The one-dimensional soft-Coulomb model of [Li–H–H]⁺

Four electrons on a continuous line repel by w(r) = 1/√(r² + 2.25), in atomic units. Fixed nuclei of charges 3, 1 and 1 at x = −3.25, −0.75 and 3.25 attract each with v(x) = −3/√((x + 3.25)² + 2.25) − 1/√((x + 0.75)² + 2.25) − 1/√((x − 3.25)² + 2.25). E is the lowest singlet, and E′ the second singlet. Nuclear repulsion is not included.

Bounds, including those on v, orbital energies and Onsager's cost, are rounded outwards (lower ones down, upper ones up). Gaps and the percentage recovered come from the printed numbers.

Cutting the line at ±18 with Neumann conditions can only lower E, and v ≥ −0.308 outside. With one, two, three or four electrons out there, their repulsion dropped and the rest bounded as below, the energy is at least −4.750 − 0.308 = −5.058, −3.801 − 2 × 0.308 = −4.417, −2.163 − 3 × 0.308 = −3.087 or −4 × 0.308 = −1.232. So a lower bound for |x| < 18 holds on the whole line, up to −5.058.

At the nuclei, v(−3.25) = −2 − 1/√8.5 − 1/√44.5 = −2.493, v(−0.75) = −3/√8.5 − 2/3 − 1/√18.25 = −1.930 and v(3.25) = −3/√44.5 − 1/√18.25 − 2/3 = −1.350. Inside the cuts, orbitals 1 to 5 have energies of at least −2.163, −1.665, −1.333, −1.137, −0.918. Dropping w gives E ≥ −2 × 2.163 − 2 × 1.665 = −7.656.

Onsager: w is positive definite, so the four electrons with countercharges 1.8, 1.1 and 0.6 at −3.25, −0.75 and 3.25 have energy ≥ 0, self-terms included. In place of their repulsion, v becomes −1.2/√((x + 3.25)² + 2.25) + 0.1/√((x + 0.75)² + 2.25) − 0.4/√((x − 3.25)² + 2.25), at a cost of ½(4 + 1.8² + 1.1² + 0.6²)w(0) + 1.98w(2.5) + 0.66w(4) + 1.08w(6.5) ≤ 3.933. The new levels inside the cuts give E ≥ −2 × 0.611 − 2 × 0.355 − 3.933 = −5.865, recovering 78% of w's effect (about 2.30).

A preliminary trial state gives E ≤ −5.35. Bazley's inequality w ≥ P[P(w + c)⁻¹P]⁻¹P − c holds for any projection P and shift c > 0. If P keeps the orbital products with energy under the cutoff −5.35 + 6c, all others stay at or above −5.35, and a finite matrix gives the bound. Projected singly, the pairs in the orbitals (1,1,2,2), even or odd under exchange, would trade means for harmonic means:
pair | number | ⟨w⟩ | 1/⟨1/(w + 0.05)⟩ − 0.05
(1,1) even | 1 | 0.539 | 0.512
(1,2) odd | 3 | 0.434 − 0.061 ≈ 0.373 | 0.345
(1,2) even | 1 | 0.434 + 0.061 ≈ 0.495 | 0.451
(2,2) even | 1 | 0.429 | 0.366
First order is about −7.656 + 0.539 + 3 × 0.373 + 0.495 + 0.429 ≈ −5.074. The cutoff −5.05 keeps 212 singlets and gives −5.364. The best trial state's main configurations in the first eight orbitals have these uncertified weights.
orbitals | energy | in that matrix's lowest state | in the best trial state
(1,1,2,4) | −2 × 2.163 − 1.665 − 1.137 = −7.128 | 0.3488 | 0.3474
(1,1,2,3) | −2 × 2.163 − 1.665 − 1.333 = −7.324 | 0.2866 | 0.2865
(1,1,2,2) | −2 × 2.163 − 2 × 1.665 = −7.656 | 0.2644 | 0.2644
(1,2,2,3) | −2.163 − 2 × 1.665 − 1.333 = −6.826 | 0.0208 | 0.0209
(1,1,2,5) | −2 × 2.163 − 1.665 − 0.918 = −6.909 | 0.0206 | 0.0200
(1,1,3,4) | −2 × 2.163 − 1.333 − 1.137 = −6.796 | 0.0105 | 0.0109
(1,2,3,3) | −2.163 − 1.665 − 2 × 1.333 = −6.494 | 0.0099 | 0.0103
all others | – | 0.0384 | 0.0396

Rayleigh–Ritz with walls at ±18 gives upper bounds, and gaps are relative to w's effect, 2.30.
c | cutoff | Neumann states | lower | upper | gap | time
0.05 | −5.05 | 212 | −5.3637 | −5.3597 | 0.17% | 0.11 s
0.2 | −4.15 | 778 | −5.3612 | −5.3600 | 0.052% | 0.42 s
With fewer states, Neumann cuts at ±5 give −5.532 inside but only −7.164 outside, and walls there give −5.103. Neumann cuts at ±9 give −5.362 inside but only −5.455 outside, and walls there give −5.359. Altogether −5.3612 ≤ E ≤ −5.3600.

The same method encloses the other state.
state | bound without w (inside the cuts) | main orbitals and weight | lower | upper | minus E
second singlet | −7.324 | (1,1,2,2), 41% | −5.1800 | −5.1788 | [0.1800, 0.1824]

Moving the three nuclei gives:
spacings | nuclear repulsion | that plus E | E′ − E
1.5, 3 | 3w(1.5) + w(3) + 3w(4.5) = 2.3448 | [−3.5017, −3.5005] | [0.2476, 0.2508]
2, 3.5 | 3w(2) + w(3.5) + 3w(5.5) = 1.9888 | [−3.5989, −3.5977] | [0.2110, 0.2139]
2.5, 4 | 3w(2.5) + w(4) + 3w(6.5) = 1.71279 | [−3.6485, −3.6472] | [0.1800, 0.1824]
3, 4.5 | 3w(3) + w(4.5) + 3w(7.5) = 1.4975 | [−3.6709, −3.6692] | [0.1558, 0.1601]
4, 5.5 | 3w(4) + w(5.5) + 3w(9.5) = 1.1896 | [−3.6822, −3.6794] | [0.1409, 0.1462]
The total falls at each step outwards.